Weighted cluster bounds for the t–J model on the zigzag ladder at n = 1/3

Spin-½ electrons move on an infinite one-dimensional lattice, and the operators c are projected so that no site is doubly occupied. The bonds are of two types:
  α (first neighbours): j–(j+1), with t = −1, J = 1
  β (second neighbours): j–(j+2), with t = −0.5, J = 0.25
Each site has four bonds.

  H = Σ_bonds [−t T_ij + J(S_i·S_j − (1/4) n_i n_j)],

with T_ij = Σ_σ (c†_iσ c_jσ + h.c.), n_i = n_i↑ + n_i↓ and S_i the spin at i. There are n = 1/3 electrons per site, and e is the ground-state energy per site. How well do clusters of 2 to 10 sites bound e from below?

Bounds are rounded outwards (lower ones down, upper ones up), and a tiny safety margin can shift even round values. Unless stated otherwise, gaps and percentages come from the printed numbers.

Single bonds. Sharing each site's terms equally among its bonds writes H − μ Σ n_i, with μ = −2, as a sum of two-site operators h.
  α, 1 per cell: h = T_12 + S_1·S_2 − 0.25 n_1 n_2 + 0.5(n_1 + n_2). With N = 0 to 2 electrons the lowest levels are 0, −0.5 and 0.
  β, 1 per cell: h = 0.5 T_12 + 0.25 S_1·S_2 − 0.0625 n_1 n_2 + 0.5(n_1 + n_2). The levels are 0, 0 and 0.75.
A cell has ⟨Σ n_i⟩ = 1/3, so e ≥ −0.5 + 0 − 2 × 1/3 ≥ −1.1667.

Upper bounds come from trial states. Uncorrelated sites, filled at random, have energy −5/144. A Fermi sea with one fixed spin direction on each site (a net spin of 0.17 per site) gives e ≤ −0.45943. Matrix-product states of bond dimension 16, 40 and 100 give e ≤ −0.46665, −0.46945 and −0.47015. A gap is the distance from a lower bound to −0.47015, relative to the energy −5/144 + 0.47015 ≈ 0.43543 gained over the uncorrelated sites.

Anderson's clusters. Averaging a ground state over the lattice's symmetries keeps its energy and gives equivalent terms equal means. So if a cluster operator h has the same total coefficient, for each type of term, as one cell of H − μ Σ n_i, then e − (1/3)μ = ⟨h⟩, which is at least the lowest level λ of h over all sectors of particle number and Sᶻ. Each bound has its own best μ, and a cluster's means refer to a mixture of the lowest states of h with the right density. The table gives the lower bound on e when each total is shared equally, and when the shares are optimized.
row | sites | shape | bonds | largest sector | equal weights | optimized | gap | seconds
(a) | 0 1 2 | triangle | 2α 1β | 6 | −0.50001 | −0.50001 | 6.9% | <0.1
(b) | 0 1 2 3 | two triangles | 3α 2β | 12 | −0.59439 | −0.50001 | 6.9% | <0.1
(c) | 0 1 2 3 4 | three triangles | 4α 3β | 30 | −0.56710 | −0.50001 | 6.9% | 0.1
(d) | 0 1 2 3 4 5 | four triangles | 5α 4β | 90 | −0.56155 | −0.50001 | 6.9% | 0.2
(e) | 0 1 2 3 4 5 6 | five triangles | 6α 5β | 210 | −0.52992 | −0.48766 | 4.0% | 0.4
(f) | 0 1 2 3 4 5 6 7 | six triangles | 7α 6β | 560 | −0.52066 | −0.48329 | 3.0% | 0.8
(g) | 0 1 2 3 4 5 6 7 8 | seven triangles | 8α 7β | 1680 | −0.51458 | −0.48015 | 2.3% | 2
(h) | 0 1 2 3 4 5 6 7 8 9 | eight triangles | 9α 8β | 4200 | −0.50986 | −0.47893 | 2.0% | 7
With equal weights (b), (c), (d), (e), (f), (g) and (h) each lose to some smaller cluster. Optimized, (e) with 7 sites beats every equal-weight row.

Number the sites as listed, from 1. Row (b) has bonds α 12 23 34, β 13 24. Its optimized weights, at μ = −1.5, round to
  h = 0.5(T_12 + T_34)/2 + 0.5 T_23 + 0.5(T_13 + T_24)/2 + 0.5(S_1·S_2 + S_3·S_4)/2 + 0.5 S_2·S_3 + 0.25(S_1·S_3 + S_2·S_4)/2 − 0.12(n_1 n_2 + n_3 n_4)/2 − 0.13 n_2 n_3 − 0.0625(n_1 n_3 + n_2 n_4)/2 + 0.5(n_1 + n_4)/2 + (n_2 + n_3)/2.
With 0, 1, 2, … electrons the lowest levels are about 0.000, 0.000, −0.00004, 0.14, 0.75. The proved minimum gives e ≥ −0.00004 − 1.5 × 1/3 = −0.50004. A separate certificate, not shown, has less rounded coefficients, and its own minimum over all particle numbers gives −0.50001.

Row (e) has bonds α 12 23 34 45 56 67, β 13 24 35 46 57. In its certificate, at μ = −1.273, h is the sum over rows of the coefficient times the average of the operators.
operators | equal share | mean at equal shares (uncertified) | optimized coefficient, rounded
T_ij on α bonds, total 1:
  T_12, T_67 | 1/3 | −0.30 | 0.187
  T_23, T_56 | 1/3 | −0.29 | 0.386
  T_34, T_45 | 1/3 | −0.06 | 0.427
T_ij on β bonds, total 0.5:
  T_13, T_57 | 2/5 | −0.11 | 0.184
  T_24, T_46 | 2/5 | −0.53 | 0.209
  T_35 | 1/5 | −0.79 | 0.107
S_i·S_j on α bonds, total 1:
  S_1·S_2, S_6·S_7 | 1/3 | 0.00009 | 0.145
  S_2·S_3, S_5·S_6 | 1/3 | −0.06 | 0.386
  S_3·S_4, S_4·S_5 | 1/3 | −0.15 | 0.469
n_i n_j on α bonds, total −0.25:
  n_1 n_2, n_6 n_7 | 1/3 | 0.004 | −0.044
  n_2 n_3, n_5 n_6 | 1/3 | 0.11 | −0.116
  n_3 n_4, n_4 n_5 | 1/3 | 0.22 | −0.09
S_i·S_j on β bonds, total 0.25:
  S_1·S_3, S_5·S_7 | 2/5 | −0.02 | 0.11
  S_2·S_4, S_4·S_6 | 2/5 | −0.01 | 0.055
  S_3·S_5 | 1/5 | −0.05 | 0.085
n_i n_j on β bonds, total −0.0625:
  n_1 n_3, n_5 n_7 | 2/5 | 0.05 | −0.041
  n_2 n_4, n_4 n_6 | 2/5 | 0.07 | 0.012
  n_3 n_5 | 1/5 | 0.06 | −0.0335
n_i, total 1.273:
  n_1, n_7 | 2/7 | 0.12 | 0.128
  n_2, n_6 | 2/7 | 0.32 | 0.332
  n_3, n_5 | 2/7 | 0.48 | 0.564
  n_4 | 1/7 | 0.49 | 0.249
The levels are about 0.00, −0.041, −0.063, −0.063, −0.060, 0.02, 0.21, 0.55. The proved minimum gives e ≥ −0.06344 − 1.273 × 1/3 ≥ −0.48778. A separate certificate with less rounded coefficients gives −0.48766. Equal weights let ⟨T_13⟩ exceed ⟨T_35⟩ by 0.68, and the optimum brings both to about −0.28.

Reweighting (e) gains 0.04226, or 71% of its gap at equal weights. By the unrounded bounds of separate runs, reweighting only n_i n_j gives 55% of that gain, only T_ij gives 49%, only n_i gives 38% and only S_i·S_j gives 8%. Reweighting all but n_i n_j gives over 99%, all but T_ij gives 76%, all but n_i gives 87% and all but S_i·S_j gives 96%.

The gap 0.01751 of (e) splits among the terms of H by the difference of their uncertified means:
term | coefficient per site | mean in the bound | in the best trial state | part of the gap
T_ij on α bonds | 1 | −0.32569 | −0.33813 | −0.01244
T_ij on β bonds | 0.5 | −0.28206 | −0.18434 | 0.04886
S_i·S_j on α bonds | 1 | 0.00443 | −0.00869 | −0.01312
n_i n_j on α bonds | −0.25 | 0.08163 | 0.07653 | 0.00128
S_i·S_j on β bonds | 0.25 | 0.00247 | −0.02212 | −0.00615
n_i n_j on β bonds | −0.0625 | 0.08926 | 0.10388 | −0.00091
These approximate parts add up to 0.01752.

Result: −0.47893 ≤ e ≤ −0.47015, a gap of 2.0%. The lower bound comes from row (h), by a separate certificate that is not shown. The best mean-field energy found, −0.45943, is too high by 0.01072 to 0.01950.